Barta's bound for the XXZ model on a 14-site fragment of the square lattice

For 14 spins 1/2, H = Σ (SᵢˣSⱼˣ + SᵢʸSⱼʸ + 0.5 SᵢᶻSⱼᶻ) over 19 bonds: 1–2, 1–3, 2–4, 3–4, 3–6, 4–7, 5–6, 5–9, 6–7, 6–10, 7–8, 7–11, 8–12, 9–10, 10–11, 10–13, 11–12, 11–14, 13–14. Bound the lowest energy E with total Sᶻ = 0, and the step from E to the lowest energy with Sᶻ = 1.

Bounds are rounded outwards (lower ones down, upper ones up) unless marked “about”, and the stars' minima are rounded down. Errors and the step's range come from the printed bounds.

Rotating the sublattice {1,4,6,8,9,11,13} by π about z (Marshall) makes every exchange element −1/2, so E ≥ min Hψ/ψ for any ψ > 0 on the 3432 configurations with 7 spins down. If a counts antiparallel bonds, ψ = 1 has Hψ/ψ = 2.375 − 0.75a. As a is at most 19 and averages 19×2×7×7/(14×13) = 133/13, −11.875 ≤ E ≤ −5.298.

Take ψ = tᵃ with t = 1.2. Exchanging an antiparallel bond's spins adds −½t^(the change in a) to the diagonal energy. The worst configuration at each a:
a | configurations | down spins of the worst | Hψ/ψ
19 | 2 | {1,4,6,8,9,11,13} | −2.375 − ½(4t⁻² + 2t⁻³ + 7t⁻⁴ + 2t⁻⁵ + 4t⁻⁶) ≥ −7.103
17 | 10 | {2,3,6,8,9,11,13} | −1.875 − ½(1 + 2t⁻¹ + 7t⁻² + 6t⁻⁴ + t⁻⁶) ≥ −7.254
16 | 4 | {1,2,6,8,9,11,13} | −1.625 − ½(t³ + t + 4t⁻² + t⁻³ + 7t⁻⁴ + 2t⁻⁶) ≥ −6.791
15 | 86 | {1,4,5,8,10,11,13} | −1.375 − ½(t² + 3 + t⁻¹ + 8t⁻² + 2t⁻³) ≥ −7.369
14 | 64 | {3,4,5,8,10,11,13} | −1.125 − ½(2t + 3 + 2t⁻¹ + 7t⁻²) ≥ −7.089
13 | 334 | {1,4,5,7,11,12,13} | −0.875 − ½(2t² + 7 + 2t⁻¹ + 2t⁻²) ≥ −7.343
12 | 308 | {1,2,5,6,7,12,13} | −0.625 − ½(2t² + 3t + 4 + t⁻¹ + 2t⁻²) ≥ −6.977
11 | 670 | {1,4,7,8,9,10,13} | −0.375 − ½(7t² + 1 + 2t⁻¹ + t⁻²) ≥ −7.096
10 | 700 | {1,2,6,7,8,10,13} | −0.125 − ½(6t² + 4t) ≥ −6.845
9 | 618 | {2,4,7,8,9,10,13} | 0.125 − ½(t⁴ + 8t²) ≥ −6.672
8 | 384 | {3…8,13} | 0.375 − ½(t⁶ + t⁴ + 2t³ + 2t² + 2) ≥ −6.323
7 | 122 | {2,4…9} | 0.625 − ½(t⁶ + 5t² + t) ≥ −5.068
6 | 116 | {3…9} | 0.875 − ½(t⁶ + t⁴ + 2t³ + 2t²) ≥ −4.823
5 | 6 | {1,3,5,6,9,10,13} | 1.125 − ½(2t⁶ + t⁴ + 2t²) ≥ −4.338
4 | 8 | {1…7} | 1.375 − ½(t⁶ + t⁴ + 2t²) ≥ −2.595
So E ≥ −7.369. Raising t worsens the row a = 13, and lowering it a = 15. Numerically, those values of a hold 24% and 20% of the true state's weight.

For comparison, a star of d bonds with Sᶻ = m has its lowest level at −Δ/4 − ½√((d+1)²/4 + (Δ² − 1)m²) if |m| ≤ (d − 1)/2, where Δ = 0.5 is the zz coupling. Its polarized states, at Δd/4, lie higher. H is the sum of the stars of 2, 3 and 4 bonds around {1,4,6,8,9,11,13}, with the minima −0.125 − ½√(1.5² − 0.75×0.5²), −0.125 − 4/4 and −0.125 − ½√(2.5² − 0.75×0.5²), so E ≥ −4×0.844 − 1.125 − 2×1.357 = −7.215.

The eigenvector certifies −6.50458 ≤ E ≤ −6.50457. Barta's and Rayleigh's bounds, each optimized, with parameters counted after symmetry and errors relative to that upper end:
  tᵃ (1 parameter): −7.346 (13%) and −6.176 (5.1%)
  a factor per bond (12 parameters): −7.024 (8.0%) and −6.328 (2.7%)
  + pairs at distance 2 (25 parameters, 0.3 s): −6.786 (4.3%) and −6.480 (0.38%)
  + all pairs (42 parameters, 0.6 s): −6.700 (3.0%) and −6.4977 (0.11%)
Rayleigh's best t is about 1.292, and at its unrounded value Barta's bound is about −8.2.

With 6 spins down, such functions give [−6.428, −6.2]. So by them alone the step lies between −6.428 + 6.4977 = 0.0697 and −6.2 + 6.7 = 0.5. That sector's eigenvector certifies [−6.21113, −6.21112], and the two eigenvectors narrow the difference to [0.29344, 0.29346].